Frustrated O(4) quantum rotors on the pyrochlore lattice

Each site of the infinite pyrochlore lattice (corner-sharing tetrahedra) has a unit vector n with 4 components, whose squared angular momentum L² has levels l(l + 2). A site has 6 neighbours.
H = ½ Σ L_i² + (3/2) Σ_⟨ij⟩ n_i·n_j.
Bound the ground-state energy per site, e.

Bounds are rounded outwards (lower ones down, upper ones up). Gaps come from the printed bounds.

Write the coupling as −(9/2)n·γn, where the matrix γ has −1/6 on bonds. Since (Σ n)² ≥ 0 on each tetrahedron, −1 ≤ γ ≤ 1/3, and dropping L² gives e ≥ −3/2. Next give each bond the share |γ_ij| of its ends' kinetic energy. Its ground state is rotation invariant, and there it is |γ_ij| times the pendulum L² − 9 cos θ, with cos θ = −n_i·n_j, which is tridiagonal on the zonal harmonics C_l, since cos θ C_l = ((l + 2)C_(l+1) + l C_(l−1))/(2l + 2). Its off-diagonal entries are negative, so putting any positive numbers in place of the C_l bounds it by the least ratio of a row's value to its C_l. Successive ratios C_l/C_(l−1) = 0.441, 0.277, 0.187, 0.16, 1, 1, … give at least −3.974. The shares add up to ½ per site, so e ≥ −1.987.

Completing a square gives L_i² ≥ div F_i − F_i² for any tangent field F_i. For a matrix B = b(γ), let F_i be the part of (Bn)_i tangent to the sphere, and s = n_i·(Bn)_i. Then L_i² ≥ 3(B_ii − s) + s² − (Bn)_i², and s² − 3s ≥ −9/4. What is left of H is a quadratic form in unit vectors, which its extreme eigenvalue bounds, so
e ≥ (3/2) tr b − 9/8 − ½ max(b² + 9γ),
with the trace taken per site and the maximum over −1 ≤ γ ≤ 1/3. Closed walks give tr γ² = 6/6² = 1/6, tr γ³ = −12/6³ = −1/18, tr γ⁴ = 78/6⁴, tr γ⁵ = −300/6⁵ and tr γ⁶ = 1512/6⁶, while tr γ = 0.
b = 1.86 − 1.82γ has tr b = 1.86 and b² + 9γ = 3.4596 + 2.2296γ + 3.3124γ² ≤ 4.571, so e ≥ −0.621.
b = 1.99 − 2.34γ − 0.81γ² has tr b = 1.855 and b² + 9γ = 3.9601 − 0.3132γ + 2.2518γ² + 3.7908γ³ + 0.6561γ⁴ ≤ 4.255, so e ≥ −0.470.
b = 2.03 − 2.32γ − 1.23γ² − 0.51γ³ has tr b ≈ 1.85333 and b² + 9γ = 4.1209 − 0.4192γ + 0.3886γ² + 3.6366γ³ + 3.8793γ⁴ + 1.2546γ⁵ + 0.2601γ⁶ ≤ 4.213, so e ≥ −0.452.
The spherical model's b = √(4.17 − 9γ) has tr b ≥ 1.84669 by Gauss quadrature, so e ≥ −0.440.

From above, independent rotors with |ψ|² = exp(κ cos θ), about axes that sum to zero on each tetrahedron, have ⟨cos θ⟩ = m(κ) = I₂(κ)/I₁(κ) and energy (3/8)κm − (3/2)m². No κ that was tried goes below 0. Let |ψ|² be the distribution of the directions of Gaussian vectors, each component with covariance R = (3 + 2 − 9γ)^(−1/2). Their correlation ρ ≤ −0.12625 across bonds gives ⟨n_i·n_j⟩ = (9π/32)ρ ₂F₁(½, ½; 3; ρ²) ≤ −0.11169. The kinetic energy is ⅛ of the Fisher information under rotations, which forgetting the lengths can't raise. So it is at most (3/2)(R_ii (R⁻¹)_ii − 1) ≤ 0.20253, and e ≤ 0.20253 − 9/2 × 0.11169 ≤ −0.300.

The table collects the lower bounds, by the degree of b. Gaps to −0.300 are relative to the best trial state's |e|, 0.300.
method | e ≥ | gap | seconds
single bonds | −1.987 | 562% | –
degree 1 | −0.621 | 107% | 0.007
degree 2 | −0.470 | 57% | 0.009
degree 3 | −0.452 | 51% | 0.01
degree 5 | −0.441 | 47% | 0.03
degree 8 | −0.441 | 47% | 0.08
square root | −0.440 | 47% | 0.1
So −0.440 ≤ e ≤ −0.300. Second-order perturbation theory gives −(3 × 9/4)/12 ≈ −0.563, below the proved floor.

With the coupling scaled, and the better lower bound's gap relative to the size of the upper bound:
factor | e ≥ (bonds) | e ≥ (square root) | e ≤ | state | gap
1/8 | −0.0517 | −0.0109 | −0.0064 | Gaussian | 70%
1/4 | −0.1958 | −0.0400 | −0.0246 | Gaussian | 63%
1/2 | −0.671 | −0.139 | −0.089 | Gaussian | 56%
2 | −5.17 | −1.26 | −0.91 | Gaussian | 38%
4 | −12.30 | −3.26 | −2.50 | Gaussian | 30%
16 | −59.97 | −17.76 | −14.55 | product | 22%